Weighted Anderson clusters for a spin-(½, 1, ½) Heisenberg strip with three sites and one pentagon per cell

Each cell n ∈ ℤ has spins aₙ, bₙ and cₙ of lengths ½, 1 and ½ (ħ = 1), and

H = Σₙ [0.5 (aₙ·cₙ + bₙ·aₙ₊₁ + cₙ·bₙ₊₁) + aₙ·aₙ₊₁].

Bound the ground-state energy per cell, e, by sharing each coupling among its copies in a finite cluster, equally and then optimally.

Gaps come from the printed, rounded bounds.

If the translates of K add up to H, then e is at least K's lowest level. All bounds are verified and rounded outwards. On the consecutive sites a₁, b₁, c₁, a₂, b₂ (written a₁…b₂), equal shares give

K = (1/2) (a₁·c₁ + b₁·a₂ + c₁·b₂) + a₁·a₂.

The sectors of K begin at −1.380 for total spin ½ (6 multiplets), −1.4592 for 3/2 (7), −0.615 for 5/2 (4) and 0.875 for 7/2 (1). So e ≥ −1.460.

On a₁…a₃, equal shares give

K = (1/4) (a₁·c₁ + a₂·c₂ + b₁·a₂ + b₂·a₃) + (1/2) (a₁·a₂ + a₂·a₃ + c₁·b₂).

The sectors of K begin at −1.208 for total spin ½ (19 multiplets), −1.3013 for 3/2 (24), −1.107 for 5/2 (16), −0.241 for 7/2 (6) and 0.875 for 9/2 (1). So e ≥ −1.302.

The lowest multiplet has ⟨a₁·c₁⟩ = −0.01 and ⟨a₂·c₂⟩ = −0.29; ⟨b₁·a₂⟩ = −0.58 and ⟨b₂·a₃⟩ = −0.88; ⟨a₁·a₂⟩ = −0.49 and ⟨a₂·a₃⟩ = −0.25. To first order, moving part of a positive coupling to a copy with a higher mean raises the level. Optimizing and rounding gives

K = 0.4 a₁·c₁ + 0.1 a₂·c₂ + 0.4 b₁·a₂ + 0.1 b₂·a₃ + 0.5 a₁·a₂ + 0.5 a₂·a₃ + 0.5 c₁·b₂.

The sectors of K begin at −1.215 for total spin ½, −1.2545 for 3/2, −1.232 for 5/2, −0.325 for 7/2 and 0.875 for 9/2. So e ≥ −1.255. This cluster's −1.254 in the table below uses the shares before rounding.

Matrix-product states of bond dimension χ give e ≤ −0.887 (χ = 2), −1.117 (χ = 4), −1.163 (χ = 8) and −1.171 (χ = 16 to 48). For 10 of the 19 clusters tried, picked by their results, the table has the lower bound with equal shares, that level's total spin, and the bound with optimized shares. A gap is the distance to −1.171 as a fraction of |e| ≈ 1.171.

cluster | spins | states | equal shares | total spin | gap | optimized | gap | time
a₁…b₂ | 5 | 72 | −1.460 | 3/2 | 25% | −1.460 | 25% | 0.01 s
a₁…c₂ | 6 | 144 | −1.452 | 2 | 24% | −1.449 | 24% | 0.02 s
a₁…a₃ | 7 | 288 | −1.302 | 3/2 | 11% | −1.254 | 7.1% | 0.06 s
c₁…a₄ | 8 | 576 | −1.291 | 1 | 10% | −1.246 | 6.4% | 0.09 s
a₁…b₃ | 8 | 864 | −1.289 | ½ | 10% | −1.253 | 7.0% | 0.1 s
b₁…c₃ | 8 | 864 | −1.438 | ½ | 23% | −1.426 | 22% | 0.09 s
c₁…b₄ | 9 | 1728 | −1.287 | 0 | 9.9% | −1.245 | 6.3% | 0.2 s
a₁…a₄ | 10 | 3456 | −1.266 | ½ | 8.1% | −1.210 | 3.3% | 0.4 s
c₁…a₅ | 11 | 6912 | −1.260 | 0 | 7.6% | −1.204 | 2.8% | 0.6 s
a₁…b₄ | 11 | 10368 | −1.249 | 3/2 | 6.7% | −1.206 | 3.0% | 1 s

So −1.204 ≤ e ≤ −1.171. The lower bound comes from the row c₁…a₅, by a separate certificate that is not printed. Optimized, c₁…a₄ already beats the −1.249 of eleven spins with equal shares. The cluster b₁…c₃, which cuts a₁·c₁, a₁·a₂, c₀·b₁ on the left and b₃·a₄, a₃·a₄, c₃·b₄ on the right, leaves an optimized gap of 0.255, which is 3.4 times the 0.075 of c₁…a₄, which cuts a₁·c₁, b₁·a₂, a₁·a₂ on the left and a₄·c₄, a₄·a₅, c₃·b₄ on the right. On c₁…b₄ optimizing gains 0.042. With the rest kept equal, reweighting aₙ·cₙ, bₙ·aₙ₊₁ and cₙ·bₙ₊₁ alone recovers 99% of the unrounded gain; aₙ·aₙ₊₁ alone, 35% (separate gains need not add up).

On c₁…a₅, the rounded shares below, listed from left to right, prove e ≥ −1.205. This cluster's −1.204 in the table above uses the shares before rounding. At the optimum, some state of the lowest level gives all copies of a term one mean. The means are uncertified.

term | copies' means at equal shares | new shares | common mean at the optimum | trial state
aₙ·cₙ | 0.01, −0.07, −0.33 | 0.23, 0.19, 0.08 | −0.135 | −0.094
bₙ·aₙ₊₁ | −0.49, −0.63, −0.82 | 0.17, 0.29, 0.04 | −0.715 | −0.756
aₙ·aₙ₊₁ | −0.58, −0.22, −0.33 | 0.22, 0.5, 0.28 | −0.307 | −0.261
cₙ·bₙ₊₁ | −0.98, −0.99, −0.98 | 0.05, 0.3, 0.15 | −0.943 | −0.971

Periodic rings have the uncertified energies per cell −1.1798 for 3 cells (inside [−1.204, −1.171]) and −1.1693 for 4 (above).

With coupling J on aₙ·cₙ, bₙ·aₙ₊₁ and cₙ·bₙ₊₁, the cluster a₁…a₃ has these rounded best shares. The upper bounds use χ ≤ 16.

J | equal-share bound | shares of aₙ·cₙ | bₙ·aₙ₊₁ | aₙ·aₙ₊₁ | e ≥ | e ≤
0.25 | −0.865 | 0.26, −0.01 | 0.18, 0.07 | 0.48, 0.52 | −0.834 | −0.755
0.75 | −1.790 | 0.6, 0.15 | 0.5, 0.25 | 0.4, 0.6 | −1.739 | −1.647
1 | −2.304 | 0.7, 0.3 | 0.7, 0.3 | 0.4, 0.6 | −2.247 | −2.146
1.5 | −3.362 | 1, 0.5 | 1, 0.5 | 0.25, 0.75 | −3.295 | −3.168